The third gap of the optical superlattice 2.5 cos 2x − 5 cos 6x − 3 cos 8x

An atom on the infinite line has H = −d²/dx² + V with V = 2.5 cos 2x − 5 cos 6x − 3 cos 8x, of period π, in recoil units. Bound the gap between bands 3 and 4.

Bounds are rounded outwards (lower ones down, upper ones up). Percentages, and bounds on the gap for this V, come from the printed numbers.

V is even, so by Floquet theory gap n lies between the levels aₙ and bₙ that grow out of cos nx and sin nx. Here they are a₃ and b₃, of antiperiod π. Subdividing the period proves V ≥ v = −5.75, against −10.5 from the amplitudes alone.

a₃ is the second level among cos x, cos 3x, cos 5x, …, where
V cos x = 1.25 cos x + 1.25 cos 3x − 2.5 cos 5x − 4 cos 7x − 1.5 cos 9x
V cos 3x = 1.25 cos x − 2.5 cos 3x − 0.25 cos 5x − 2.5 cos 9x − 1.5 cos 11x
V cos 5x = −2.5 cos x − 0.25 cos 3x + 1.25 cos 7x − 2.5 cos 11x − 1.5 cos 13x
Twice the mean of f(H − E)g, for f and g up to cos 5x, is the matrix

  [2.25 − E, 1.25, −2.5]
  [1.25, 6.5 − E, −0.25]
  [−2.5, −0.25, 25 − E]

At E = 6.8 its pivots in Gaussian elimination (exact in sign) are −4.55, 0.0434 and −0.645. As two are negative, min–max gives a₃ < 6.8. On the omitted waves H − E ≥ q² + v − E, where q ≥ 7 is the wave number. So the Schur complement is at least the matrix minus Σ uuᵀ/(q² + v − E), with u each wave's column of couplings. For the lower bound take E = 6.64:

omitted | u | denominator
cos 7x | (−4, 0, 1.25) | 49 − 5.75 − 6.64 = 36.61
cos 9x | (−1.5, −2.5, 0) | 81 − 5.75 − 6.64 = 68.61
cos 11x | (0, −1.5, −2.5) | 121 − 5.75 − 6.64 = 108.61
cos 13x | (0, 0, −1.5) | 169 − 5.75 − 6.64 = 156.61

The entries that change are
(1, 1): −4.39 − 16/36.61 − 2.25/68.61 ≈ −4.8598
(1, 2): 1.25 − 3.75/68.61 ≈ 1.1953
(1, 3): −2.5 + 5/36.61 ≈ −2.3634
(2, 2): −0.14 − 6.25/68.61 − 2.25/108.61 ≈ −0.2518
(2, 3): −0.25 − 3.75/108.61 ≈ −0.2845
(3, 3): 18.36 − 1.5625/36.61 − 6.25/108.61 − 2.25/156.61 ≈ 18.2454

The pivots become −4.86, 0.0422 and 1.63. As only one is negative, a₃ ≥ 6.64.

b₃ is the second level among sin x, sin 3x, sin 5x, …, where
V sin x = −1.25 sin x + 1.25 sin 3x + 2.5 sin 5x − sin 7x − 1.5 sin 9x
V sin 3x = 1.25 sin x + 2.5 sin 3x + 2.75 sin 5x − 2.5 sin 9x − 1.5 sin 11x
V sin 5x = 2.5 sin x + 2.75 sin 3x + 1.25 sin 7x − 2.5 sin 11x − 1.5 sin 13x
Up to sin 5x the matrix is

  [−0.25 − E, 1.25, 2.5]
  [1.25, 11.5 − E, 2.75]
  [2.5, 2.75, 25 − E]

At E = 11.01 its pivots are −11.3, 0.629 and −0.0326. As two are negative, b₃ < 11.01. For the lower bound take E = 10.89:

omitted | u | denominator
sin 7x | (−1, 0, 1.25) | 49 − 5.75 − 10.89 = 32.36
sin 9x | (−1.5, −2.5, 0) | 81 − 5.75 − 10.89 = 64.36
sin 11x | (0, −1.5, −2.5) | 121 − 5.75 − 10.89 = 104.36
sin 13x | (0, 0, −1.5) | 169 − 5.75 − 10.89 = 152.36

The entries that change are
(1, 1): −11.14 − 1/32.36 − 2.25/64.36 ≈ −11.20586
(1, 2): 1.25 − 3.75/64.36 ≈ 1.19173
(1, 3): 2.5 + 1.25/32.36 ≈ 2.53863
(2, 2): 0.61 − 6.25/64.36 − 2.25/104.36 ≈ 0.49133
(2, 3): 2.75 − 3.75/104.36 ≈ 2.71407
(3, 3): 14.11 − 1.5625/32.36 − 6.25/104.36 − 2.25/152.36 ≈ 13.98706

The pivots become −11.2, 0.618 and 0.155. As only one is negative, b₃ ≥ 10.89.

So 4.09 ≤ b₃ − a₃ ≤ 4.37. With other numbers of waves in each sector:

waves | a₃ | b₃ | uncertainty/gap | time
2 | [6.62, 6.85] | [10.5, 11.7] | 34% | 2 ms
3 | [6.64, 6.80] | [10.89, 11.01] | 6.6% | 2 ms
4 | [6.64, 6.79] | [10.89, 11.01] | 6.4% | 2 ms
5 | [6.657, 6.679] | [10.9063, 10.9151] | 0.72% | 3 ms
6 | [6.65850, 6.65867] | [10.90677, 10.90741] | 0.019% | 3 ms
7 | [6.658508, 6.658605] | [10.906788, 10.906860] | 0.0040% | 3 ms
8 | [6.658510, 6.658540] | [10.906790, 10.906811] | 0.0012% | 2 ms
9 | [6.6585108, 6.6585122] | [10.90679100, 10.90679118] | 3.7×10⁻⁵% | 2 ms

The gap therefore lies in [4.24827880, 4.24828038]. Against b₃ ≈ 10.90679, the upper bound from three waves, 11.00866, is 0.10187 too high and the lower one, 10.89628, is 0.01051 too low. Using the smallest denominator throughout would leave it 0.13049 too low. Aronszajn's projection of V − v on the same waves leaves it 0.00771 too low.

Perturbatively, a₃ − b₃ is about twice the amplitude for scattering from wave number −3 to 3. Keeping only forward steps:
−3 → −1 → 1 → 3: 1.25×1.25×1.25/(8×8) ≈ 0.0305
−3 → 3: −2.5
Twice their sum is about −4.94, which is 1.16 times the true value.

Changing one amplitude:

amplitude of cos 8x | a₃ − b₃
3 | [−4.96, −4.95]
0 | [−4.65, −4.64]
−1.5 | [−4.46, −4.45]
−3 | [−4.25, −4.24]
−6 | [−3.84, −3.83]
−9 | [−3.44, −3.43]